A one-dimensional atom ABC with contact forces

The real line holds one particle A of mass 4 and charge −1, one particle B of mass 1 and charge 1 and a fixed centre C of charge −1. H = Σpᵢ²/2mᵢ + Σgᵢⱼδ(xᵢ − xⱼ) over three pairs (ħ = 1), with the charges' products g(AB) = −1, g(AC) = 1 and g(BC) = −1. Is ABC stable, and where is the bottom E of its spectrum?

Decimal bounds, including those on the margin of stability, are rounded outwards (lower ones down, upper ones up). Percentages come from the printed bounds.

A pair of reduced mass μ has the cusp exp(−κ|x|), with κ = −μg: κ(AB) = 1 × 4/5 = 4/5, κ(AC) = −1 × 4 = −4 and κ(BC) = 1 × 1 = 1. So AB is bound at −½ × 4/5 × 1 = −2/5 and BC is bound at −½ × 1 × 1 = −1/2.

Share each particle's kinetic energy equally among its attractive pairs (one for A, two for B), which then have reduced masses μ(AB) = 4/3 and μ(BC) = 2. Dropping the AC repulsion leaves E ≥ −Σμg²/2 = −5/3 ≥ −1.6667.

Barta: E is at least the least Hψ/ψ of any positive ψ. The product ψ of the three cusps cancels every δ, and decays in each gap at the rate a = Σκ of the pairs spanning it. With vᵢ = −∂ᵢ ln ψ/mᵢ, the three orderings up to reflection have
ordering | a | v | Hψ/ψ = −Σ½mv²
ABC | −16/5, −3 | 4/5, −1/5, 0 | −32/25 − 1/50 = −13/10
ACB | −16/5, 9/5 | 4/5, 0, 9/5 | −32/25 − 81/50 = −29/10
BAC | 9/5, −3 | −9/5, 6/5, 0 | −81/50 − 72/25 = −9/2
The least value, in BAC, proves E ≥ −9/2 = −4.5000. The rate between A and BC is −16/5, so ψ is not normalizable and is no trial state.

The v need not be a gradient. Squaring ∂ᵢ + mᵢvᵢ proves E ≥ −max Σ½mv² whenever the separation speeds of two neighbours, before and after their exchange, add up to at least −2g: 2 for AB, −2 for AC and 2 for BC. The centre C keeps v = 0. The optimum rounds to this, with v reversed and negated in mirror images.
ordering | v | Σ½mv²
ABC | −0.74, −0.46, 0 | 1.201
ACB | 0, 0, 1.54 | 1.1858
BAC | −1.38, 0.34, 0 | 1.1834
In ACB, for instance, AC has 0 − 0.34 = −0.34 with CAB and CB has 1.54 + 0.46 = 2 with ABC. Hence E ≥ −1.201.

For an upper bound, let the rate in a gap depend freely on the two groups that it separates: a = 0.41 for A–BC, 1.4 for B–AC and 0.78 for C–AB.
ordering | probability | v | Σ½mv² | contacts Σga
ABC | 0.5405 | −0.1025, −0.37, 0 | 0.08946 | −0.41 − 0.78 = −1.19
ACB | 0.3012 | −0.1025, 0, 1.4 | 1.001 | 0.41 − 1.4 = −0.99
BAC | 0.1583 | −1.4, 0.155, 0 | 1.028 | −1.4 + 0.78 = −0.62
The unrounded entries give E ≤ −0.5269, and sums of 3, 8 and 24 such functions give −0.6504, −0.7008 and −0.7176 (0.76 s).

Against E ≤ −0.7176, relative gaps are 132% for shared kinetic energy, 527% for Barta and 66% for the unrounded v, whose bound is −1.1877 (10 ms). Dropping the AC repulsion lowers that to −1.242. Uncertified, the optimum's multipliers (and the trial state) give probability 0.187 (0.428) to ABC, 0.413 (0.329) to ACB and 0.400 (0.243) to BAC, while ⟨δ⟩ is 1.10 (0.66) for AB, under 0.01 (0.11) for AC and 1.27 (0.89) for BC.

Thresholds are −1/2 for A + BC, −2/5 for C + AB and 0 for B + AC. So ABC is stable, by at least 0.2176 and at most 0.6877, against A + BC.